Two electrons in a plane and a fixed charge of −2 in a trap, odd under reflection: a lower bound from the local energy, built term by term

Electrons 1 and 2 move in the xy plane around a fixed centre of charge −2. Their distances from it are a and b, and from each other u, and ∇ acts on the coordinates of both. A harmonic trap of frequency 0.3 pulls both towards the centre. E is the lowest level with orbital angular momentum 0 whose spatial wave function is odd under y → −y. In atomic units
  H = −∇²/2 + V, with V = 2/a + 2/b + 1/u + 9a²/200 + 9b²/200.
A large variational calculation gives E ≈ 3.01158 (computed). The task is to prove a lower bound without a basis set.

Use Hylleraas's coordinates s = a + b, t = a − b and u. Let p = ab, and let c = (a² + b² − u²)/(2ab) be the cosine of the angle at the centre. So V = 1/u + 2s/p + 9s²/400 + 9t²/400, and the configurations are |t| ≤ u ≤ s. The Cartesian coordinates x₁, y₁, x₂, y₂ are measured from the centre. The lowest state is unique and has no nodes beyond those that its symmetry forces, so it is χ times a function of s, t and u that is even in t, where χ = x₁y₂ − y₁x₂. As ∇²χ = 0, ∇²(χf) = χΔf, where Δf = ∇²f + 2∇χ·∇f/χ. Then
  |∇s|² = 2, |∇t|² = 2, |∇u|² = 2, ∇s·∇t = 0, ∇s·∇u = s(1 − c)/u, ∇t·∇u = t(1 + c)/u, Δs = 3s/p, Δt = −3t/p, Δu = 6/u.

The local energy of φ = χ exp(−S) is
  W = Hφ/φ = V + ΔS/2 − |∇S|²/2.
For any state ψ of this form, integration by parts gives ⟨ψ|H − W|ψ⟩ = ∫|∇ψ − ψ∇φ/φ|²/2 ≥ 0, so E ≥ inf W (Barta's inequality). Here S must be finite inside the region. It may have cusps, but no kink across a surface, which would add a delta function to W. W is concave in the coefficients of S, so optimizing them is a convex problem with one constraint for each configuration, and only a few constraints are active. Adding a multiple of f to S changes W at the rate Δf/2 − ∇S·∇f. It can raise the best bound by at most its coefficient times the sum of these rates, weighted by the active constraints' Lagrange multipliers. Limits are for ε → 0⁺. Where W diverges, the constraint is that its leading coefficient is not negative, and the rates are those of that coefficient. The rates use the printed coefficients. Multipliers and optimized values are only computed. The multipliers add up to 1, apart from those where W diverges, and negligible ones are left out. “Proved” means that W ≥ the bound, with its denominators cleared, was verified rigorously for all configurations by Bernstein subdivision. Proved bounds are rounded down, and the gaps and their percentages come from the bounds and E as printed.

Start with S = αs + βu + γ(a² + b²), for which
  W = (3β + 1)/u + 8γ − β² + (3α + 4)s/(2p) + 9s²/400 + 9t²/400 − (α + γa + γb)² − (γa − γb)² − βs(1 − c)(α + γa + γb)/u − βt(1 + c)(γa − γb)/u.
With γ = 0.15, β = −0.14 and α = −0.4, E ≥ 2.901 is proved, which leaves a gap of 0.11 to the computed E.
At the optimum, the active constraints are:
  (1) s = 6.46, t = 0, u = 4.97 (101° apart as seen from the centre): multiplier 1
  (2) s = 1/ε, t = 0, u = 1/ε (both far away, in line on opposite sides of the centre): ε²W → 9/400 − γ², multiplier 6.7
Constraint (1) lies on t = 0, where
  W = −β²(s² − u²)/s² + 2(3α + 4)/s + (3β + 1)/u + 8γ + 9s²/400 − (α + βu/s + γs)².

Each new term comes from a scan of simple ones, with constants sized from the variational wave function. Every candidate in turn is added, with all the coefficients roughly optimized, and one is picked by how much of the gap it closes, with a penalty for a long Δf. The other candidates shown are sampled afterwards, favouring those that gain, but leaving out any that beat it or nearly tie. Pairs of the candidates shown are tried too, though some may be skipped. A pair is kept only if it looks clearly better than those tried that include the term picked and have no tiny coefficient. The search also tries dropping a term that it added earlier, or changing any constant in it. These tries are reported only when they are adopted.

Round 1. About 90 candidates are tried for a term δf, including these:
  f = t²/(5 + s)³, Δf = 4/(5 + s)³ − 6t²/(p(5 + s)³) − 9st²/(p(5 + s)⁴) + 24t²/(5 + s)⁵.
  f = t⁴/(2 + s)⁴, Δf = 24t²/(2 + s)⁴ − 12t⁴/(p(2 + s)⁴) − 12st⁴/(p(2 + s)⁵) + 40t⁴/(2 + s)⁶.
  f = u/(20 + s)², Δf = 6/(u(20 + s)²) − 4s(1 − c)/(u(20 + s)³) − 6su/(p(20 + s)³) + 12u/(20 + s)⁴.
  f = ln(30 + a²) + ln(30 + b²), Δf = 8/(30 + a²) − 4a²/(30 + a²)² + 8/(30 + b²) − 4b²/(30 + b²)².
With all the coefficients optimized again:
  f | rates at (1), (2) | weighted sum | best δ | bound
  t²/(5 + s)³ | 0.0013, 0 | 0.0013 | 38 | 2.950
  t⁴/(2 + s)⁴ | 0, 0 | 0 | no gain (meaning under about 1% of what is left to gain)
  u/(20 + s)² | −0.000097, 0 | −0.000097 | −200 | 2.923
  ln(30 + a²) + ln(30 + b²) | 0.025, 0 | 0.025 | 3.3 | 2.974
Keep ln(30 + a²) + ln(30 + b²), so that S = αs + βu + γ(a² + b²) + δ(ln(30 + a²) + ln(30 + b²)).
With δ = 3.3, γ = 0.15, β = −0.12 and α = −0.97, E ≥ 2.973 is proved, which leaves a gap of 0.039.
At the optimum, the active constraints are:
  (1) s = 7.67, t = 0, u = 5.09 (83° apart as seen from the centre): multiplier 0.63
  (2) s = 5.3, t = 1.6, u = 5.3 (in line on opposite sides of the centre): multiplier 0.37
  (3) s = 1/ε, t = 0, u = 1/ε (both far away, in line on opposite sides of the centre): ε²W → 9/400 − γ², multiplier 1.9

Round 2. About 90 candidates are tried for a term ηf, including these:
  f = ln(5 + u), Δf = 6/(u(5 + u)) − 2/(5 + u)².
  f = u³/s, Δf = 6u(4 + c)/s + 4u³/s³ − 3u³/(sp).
  f = t²/(20 + s)², Δf = 4/(20 + s)² − 6t²/(p(20 + s)²) − 6st²/(p(20 + s)³) + 12t²/(20 + s)⁴.
  f = ln(100 + u²), Δf = 16/(100 + u²) − 8u²/(100 + u²)².
  f = u³/s², Δf = 6u(3 + 2c)/s² + 12u³/s⁴ − 6u³/(s²p).
With all the coefficients optimized again:
  f | rates at (1), (2), (3) | weighted sum | best η | bound
  ln(5 + u) | −0.026, 0.015, 0 | −0.011 | −1.6 | 2.986
  u³/s | 2.4, 1.0, −0.6 | 0.74 | no gain
  t²/(20 + s)² | 0.0026, −0.0023, 0 | 0.00079 | 2.3 | 2.975
  ln(100 + u²) | −0.0037, 0.029, 0 | 0.0084 | 1.6 | 2.985
  u³/s² | 0.40, −1.1, 0 | −0.16 | −0.016 | 2.975
Keep ln(5 + u), so that S = αs + βu + γ(a² + b²) + δ(ln(30 + a²) + ln(30 + b²)) + η ln(5 + u).
With η = −1.6, δ = 3, γ = 0.15, β = 0.016 and α = −0.915, E ≥ 2.984 is proved, which leaves a gap of 0.028.
At the optimum, the active constraints are:
  (1) s = 7.2, t = 0, u = 7.2 (in line on opposite sides of the centre): multiplier 0.44
  (2) s = 7.73, t = 0, u = 4.11 (64° apart as seen from the centre): multiplier 0.39
  (3) s = 3.6, t = 0, u = 3.6 (in line on opposite sides of the centre): multiplier 0.17
  (4) s = 1/ε, t = 0, u = 1/ε (both far away, in line on opposite sides of the centre): ε²W → 9/400 − γ², multiplier 2
Constraint (1) lies on s = u, t = 0, where
  W = 3(2α + β + 3)/u + 8γ + 9u²/400 + 8δ/(30 + 0.25u²) − δu²/(30 + 0.25u²)² + 3η/(u(5 + u)) − η/(5 + u)² − (α + β + γu + δu/(30 + 0.25u²) + η/(5 + u))².

Round 3. About 80 candidates are tried for a term ζf, including these:
  f = ln(200 + s² + t²), Δf = 8(800 + 3s² + 3t²)/(200 + s² + t²)².
  f = u/(5 + s)², Δf = 6/(u(5 + s)²) − 4s(1 − c)/(u(5 + s)³) − 6su/(p(5 + s)³) + 12u/(5 + s)⁴.
  f = ln(20 + s² + t²), Δf = 8(80 + 3s² + 3t²)/(20 + s² + t²)².
  f = t⁴/s³, Δf = 24t²/s³ + 24t⁴/s⁵ − 21t⁴/(s³p).
  f = t²/(200 + s²), Δf = 4/(200 + s²) − 6t²/(p(200 + s²)) − 4t²/(200 + s²)² − 6s²t²/(p(200 + s²)²) + 16s²t²/(200 + s²)³.
  f = st²/(200 + s² + t²), Δf = 4s/(200 + s² + t²) − 3st²/(p(200 + s² + t²)) − 32st²/(200 + s² + t²)² − 6s³t²/(p(200 + s² + t²)²) + 6st⁴/(p(200 + s² + t²)²) + 16s³t²/(200 + s² + t²)³ + 16st⁴/(200 + s² + t²)³.
With all the coefficients optimized again:
  f | rates at (1), (2), (3), (4) | weighted sum | best ζ | bound
  ln(200 + s² + t²) | −0.0029, −0.022, 0.089, 0 | 0.0053 | 2.2 | 2.9945
  u/(5 + s)² | −0.0027, 0.0037, −0.0090, 0 | −0.0013 | −1.1 | 2.9867
  ln(20 + s² + t²) | −0.039, −0.099, 0.53, 0 | 0.034 | 0.12 | 2.9892
  t⁴/s³ | 0, 0, 0, 0 | 0 | no gain
  t²/(200 + s²) | 0.0079, 0.0077, 0.0094, 0 | 0.0081 | 0.76 | 2.9910
  st²/(200 + s² + t²) | 0.057, 0.060, 0.034, 0 | 0.054 | 0.14 | 2.9924
Keep ln(200 + s² + t²), so that S = αs + βu + γ(a² + b²) + δ(ln(30 + a²) + ln(30 + b²)) + η ln(5 + u) + ζ ln(200 + s² + t²).
With ζ = 2.2, η = −1.6, δ = 2.2, γ = 0.15, β = 0.018 and α = −0.899, E ≥ 2.9942 is proved, which leaves a gap of 0.017.
At the optimum, the active constraints are:
  (1) s = 6.54, t = 1.85, u = 6.54 (in line on opposite sides of the centre): multiplier 0.6
  (2) s = 8.05, t = 0, u = 2.96 (43° apart as seen from the centre): multiplier 0.26
  (3) s = 4, t = 0, u = 4 (in line on opposite sides of the centre): multiplier 0.08
  (4) s = 7.5, t = 0, u = 7.5 (in line on opposite sides of the centre): multiplier 0.06
  (5) s = 1/ε, t = 0, u = 1/ε (both far away, in line on opposite sides of the centre): ε²W → 9/400 − γ², multiplier 0.69

Round 4. About 70 candidates are tried for a term κf, including these:
  f = t²/(20 + s)³, Δf = 4/(20 + s)³ − 6t²/(p(20 + s)³) − 9st²/(p(20 + s)⁴) + 24t²/(20 + s)⁵.
  f = t²/u, Δf = −2t²(3 + 2c)/u³ + 4/u − 6t²/(up).
  f = st²/(50 + s² + t²), Δf = 4s/(50 + s² + t²) − 3st²/(p(50 + s² + t²)) − 32st²/(50 + s² + t²)² − 6s³t²/(p(50 + s² + t²)²) + 6st⁴/(p(50 + s² + t²)²) + 16s³t²/(50 + s² + t²)³ + 16st⁴/(50 + s² + t²)³.
  f = u²/(20 + s²), Δf = 16/(20 + s²) − 8s²(1 − c)/(20 + s²)² − 4u²/(20 + s²)² − 6s²u²/(p(20 + s²)²) + 16s²u²/(20 + s²)³.
  f = u³/s².
  f = t⁴/(2 + s)⁴.
  f = u²/(s + u), Δf = 16/(s + u) − 4s(1 − c)/(s + u)² − 14u/(s + u)² − 3su²/(p(s + u)²) + 4su(1 − c)/(s + u)³ + 8u²/(s + u)³.
With all the coefficients optimized again:
  f | rates at (1), (2), (3), (4), (5) | weighted sum | best κ | bound
  t²/(20 + s)³ | −0.000091, 0.000091, 0.00014, 0.000096, 0 | −0.000014 | no gain
  t²/u | −0.21, 0.68, 0.5, 0.27, 0 | 0.11 | 0.011 | 2.9950
  st²/(50 + s² + t²) | −0.135, 0.140, 0.121, 0.141, 0 | −0.026 | −0.023 | 2.9948
  u²/(20 + s²) | −0.12, 0.088, 0.024, −0.11, 0 | −0.054 | −0.15 | 2.9982
  u³/s² | −1.5, 0.63, −0.51, −1.6, 0 | −0.87 | −0.0097 | 2.9992
  t⁴/(2 + s)⁴ | 0.0034, 0, 0, 0, 0 | 0.0020 | 0.50 | 2.9953
  u²/(s + u) | −0.32, 0.50, 0.31, −0.52, 0 | −0.068 | −0.11 | 2.9985
Some of their pairs, including the one that looked best, as κf + νg:
  f | g | best κ, ν | bound
  t²/u | u²/(s + u) | 0.029, −0.17 | 3.0026
  t²/u | u³/s² | 0.0094, −0.011 | 3.0002
  st²/(50 + s² + t²) | u³/s² | 0.018, −0.011 | 2.9994
  t²/(20 + s)³ | u²/(s + u) | 26, −0.12 | 2.9989
Keep t²/u and u²/(s + u), so that S = αs + βu + γ(a² + b²) + δ(ln(30 + a²) + ln(30 + b²)) + η ln(5 + u) + ζ ln(200 + s² + t²) + κt²/u + νu²/(s + u).
With ν = −0.17, κ = 0.03, ζ = 1.3, η = −2.34, δ = 2.4, γ = 0.15, β = 0.19 and α = −0.907, E ≥ 3.0021 is proved, which leaves a gap of 0.0095.
At the optimum, the active constraints are:
  (1) s = 6.65, t = 1.22, u = 4.06 (73° apart as seen from the centre): multiplier 0.37
  (2) s = 6.5, t = 2.7, u = 6.5 (in line on opposite sides of the centre): multiplier 0.24
  (3) s = 7.2, t = 0, u = 4.4 (75° apart as seen from the centre): multiplier 0.18
  (4) s = 8.3, t = 0, u = 8.3 (in line on opposite sides of the centre): multiplier 0.15
  (5) s = 4.1, t = 0, u = 2.5 (75° apart as seen from the centre): multiplier 0.06
  (6) s = 1/ε, t = 0, u = 1/ε (both far away, in line on opposite sides of the centre): ε²W → 9/400 − γ², multiplier 0.83

Round 5. About 60 candidates are tried for a term τf, including these:
  f = u², Δf = 16.
  f = st²/(50 + s² + t²).
  f = t²/(200 + s²).
  f = t⁴/s³.
  f = u²/(5 + s), Δf = 16/(5 + s) − 4s(1 − c)/(5 + s)² − 3su²/(p(5 + s)²) + 4u²/(5 + s)³.
With all the coefficients optimized again:
  f | rates at (1), (2), (3), (4), (5), (6) | weighted sum | best τ | bound
  u² | 4.77, −1.97, 3.63, −17.5, 9.84, −0.6 | −0.59 | no gain
  st²/(50 + s² + t²) | 0.026, −0.43, 0.14, 0.14, 0.12, 0 | −0.040 | −0.077 | 3.0042
  t²/(200 + s²) | 0.0022, −0.027, 0.0079, 0.0074, 0.0092, 0 | −0.0026 | −0.75 | 3.0035
  t⁴/s³ | 0.048, −0.099, 0, 0, 0, 0 | −0.006 | no gain
  u²/(5 + s) | 0.362, −0.424, 0.287, −1.13, 0.904, 0 | −0.031 | −0.015 | 3.0029
Keep st²/(50 + s² + t²), so that S = αs + βu + γ(a² + b²) + δ(ln(30 + a²) + ln(30 + b²)) + η ln(5 + u) + ζ ln(200 + s² + t²) + κt²/u + νu²/(s + u) + τst²/(50 + s² + t²).
With τ = −0.08, ν = −0.14, κ = 0.035, ζ = 3.5, η = −2.1, δ = 1.6, γ = 0.15, β = 0.15 and α = −0.8933, E ≥ 3.0039 is proved, which leaves a gap of 0.0077.

In all, S = −0.8933s + 0.15u + 0.15(a² + b²) + 1.6(ln(30 + a²) + ln(30 + b²)) − 2.1 ln(5 + u) + 3.5 ln(200 + s² + t²) + 0.035t²/u − 0.14u²/(s + u) − 0.08st²/(50 + s² + t²)
gives E ≥ 3.0039. The gap is 6.9% of the first one. Optimized, all the terms give 3.0042, and leaving out one that was added earlier would give:
  without ln(30 + a²) + ln(30 + b²): 3.0001
  without ln(5 + u): 2.987
  without ln(200 + s² + t²): 3.0008
  without t²/u: 2.9986
  without u²/(s + u): 2.9978